Finite-size gap criteria for a qutrit chain with a matrix-product ground state

On an infinite chain with the states |0⟩, |1⟩, |2⟩, Ω has amplitudes ⋯A(s₁)A(s₂)⋯, where
A(0) = [[1,−2], [1,1]]
A(1) = [[2,2], [1,−1]]
A(2) = [[1,2], [−1,1]]
In H = Σhᵢ, each h projects 2 adjacent sites on the kernel of their density matrix in Ω. Bound the bulk gap Δ.

All bounds are rounded outwards (lower ones down, upper ones up). The percentage width comes from the printed bounds, as does the percentage after “at least”, which is rounded down.

The entries of A(s₁)A(s₂) give the 2-site states that occur in Ω:
(1,1): −|00⟩ + 3|02⟩ + 4|10⟩ + 6|11⟩ + 3|20⟩ + 4|21⟩ − |22⟩
(1,2): −4|00⟩ + 4|01⟩ − 2|10⟩ + 2|11⟩ + 6|12⟩ + 4|22⟩
(2,1): 2|00⟩ + 3|01⟩ + |11⟩ + 2|12⟩ − |21⟩ − 2|22⟩
(2,2): −|00⟩ + |01⟩ + 3|02⟩ − 3|10⟩ + 3|11⟩ + |12⟩ + 3|20⟩ − 3|21⟩ − |22⟩
They span 4 of 9 dimensions. Products of length 2 span all 2×2 matrices and 3 sites have exactly 4 zero-energy states. So on any longer stretch those differ only by their end indices, and Ω is the infinite chain's only one. The range of h is the orthogonal complement, spanned by these orthogonal vectors (squared norms in brackets):
φ₁ = |02⟩ − |20⟩ (2)
φ₂ = |01⟩ − |10⟩ − |12⟩ + |21⟩ (4)
φ₃ = |00⟩ − 2|01⟩ − 2|10⟩ + 2|12⟩ + 2|21⟩ − |22⟩ (18)
φ₄ = 3|00⟩ + |02⟩ + |20⟩ + 3|22⟩ (20)
φ₅ = 4|00⟩ − 5|01⟩ − 12|02⟩ − 5|10⟩ + 20|11⟩ − 5|12⟩ − 12|20⟩ − 5|21⟩ + 4|22⟩ (820)

H² is H plus anticommutators, and only those of overlapping terms can be negative. Projectors obey {h₁,h₂} ≥ −c(h₁ + h₂), where c² is the largest eigenvalue x < 1 of h₁h₂. Its distinct blocks with such an x above 0:
On the 27 states connected to |000⟩ h₁ and h₂ have ranks 15 and 15; x = 0.462
So c ≤ 0.68: H² ≥ (1 − 2c)H has coefficient −0.36 and fails.

Finite-size criteria. Let εₘ be the least nonzero level of m consecutive terms. Here ε₅ ≥ 0.1897, so for weights wⱼ the translates of (Σwⱼhⱼ)² sum to at least ε₅(Σwⱼ)²H/5, by Cauchy–Schwarz. That sum counts the products of terms n apart with weight qₙ = Σwⱼwⱼ₊ₙ. Compared with q₁H², it lacks only products of commuting terms, which are ≥ 0, and h² = h bounds its excess.
Knabe's flat weights: w = (1, 1, 1, 1, 1), q = (5, 4, 3, 2, 1), so 4H² + H ≥ (5²/5)·0.1897H, which is empty unless ε₅ > 1/5.
Gosset and Mozgunov's j(m + 1 − j): w = (5, 8, 9, 8, 5), q = (259, 224, 154, 80, 25), so 224H² + 35H ≥ (35²/5)·0.1897H, and Δ ≥ 0.0512.

The transfer map E(X) = ΣA(s)XA(s)ᵀ is [[6,4,4,12], [2,0,−2,−2], [2,−2,0,−2], [3,−1,−1,3]] on X₁₁,X₁₂,X₂₁,X₂₂. From (x + 6)(x − 2)²(x − 11) = 0 its top eigenvalue is λ = 11, with left eigenvector L = [[5,1], [1,7]] and right R = [[20,2], [2,7]]. The next in modulus is −6, so the correlation length is 1.65.

Upper bound. Superpose, with phases zˣ = e^(ikx), the states in which site x has B in place of A, where B(0) = 3e₂₁, B(1) = 2e₁₁ + 3e₂₁, B(2) = 2e₁₂ + 4e₂₂ in matrix units eᵢⱼ. A term of H feels only the copies with B under it, and each φ contributes:
φ | N = ⟨φ|BA + zAB⟩ | tr(N†LNR)/‖φ‖²
φ₁ | (−2−6z)e₁₁ + (−2−6z)e₁₂ + (−1−3z)e₂₁ + (2+6z)e₂₂ | 4580 + 2748 cos k
φ₂ | (−2−2z)e₁₁ + (−2−12z)e₁₂ + (4+9z)e₂₁ + (2+2z)e₂₂ | 4828 + 3128 cos k
φ₃ | (6+6z)e₁₁ + (10+14z)e₁₂ + (3+z)e₂₁ + (−6−6z)e₂₂ | 11764/9 + (3740/3) cos k
φ₄ | (−4−12z)e₁₁ + (8+24z)e₁₂ + (4+12z)e₂₁ + (4+12z)e₂₂ | 3272 + (9816/5) cos k
φ₅ | (18+54z)e₁₁ + (74+52z)e₁₂ + (−48−59z)e₂₁ + (−18−54z)e₂₂ | 75788/41 + 1588 cos k
The sum 15836 + 10674 cos k, over λ²tr(LR) = 18513, is the energy per site: 0.2788 at k = π. Less their component 10/9 along Ω, copies 0,1,2,3 sites apart overlap by 1.26, −0.125, 0.211, −0.0891, and the Fourier sum of all overlaps is the squared norm per site, 1552/663. So Δ ≤ 0.120. The single mode Σₓe^(ikx)(Oₓ − ⟨O⟩)Ω with O = |1⟩⟨0| and k = π gives 0.437. Optimizing B on 1, 2, 3, 4, 5 sites (8, 24, 72, 216, 648 parameters, 2 s) gives Δ ≤ 0.1157, 0.1146, 0.1144, 0.1144, 0.1144 at k = π.

The lower bounds from each length follow, except Knabe's, which is never positive. A semidefinite program also finds a γ for which H² − γH splits into positive m-term pieces and positive distant products, so Δ ≥ γ.
m | largest matrix | εₘ ≥ | Gosset–Mozgunov | unknowns in the program | γ | seconds
2 | 27 | 0.3205 | none | 15 | fails (≈ −0.14) | <0.01
3 | 81 | 0.2638 | none | 276 | 0.1049 | 0.09
4 | 243 | 0.2181 | 0.0215 | 3003 | 0.1126 | 8
5 | 729 | 0.1897 | 0.0512 | – | not run | 0.4

So 0.1126 ≤ Δ ≤ 0.1144, a width of 1.6% of the upper bound. The level ε₅ exceeds Δ by at least 65%.

Multiplying A(1) by t and rebuilding h gives these brackets, from γ on 3 terms and B on 4 sites:
t | correlation length | Δ
1/3 | 6.33 | 0.00863 to 0.0121
1/2 | 2.79 | 0.0437 to 0.0570
1 | 1.65 | 0.104 to 0.115
2 | 2.07 | 0 to 0.0240
3 | 2.08 | 0 to 0.00807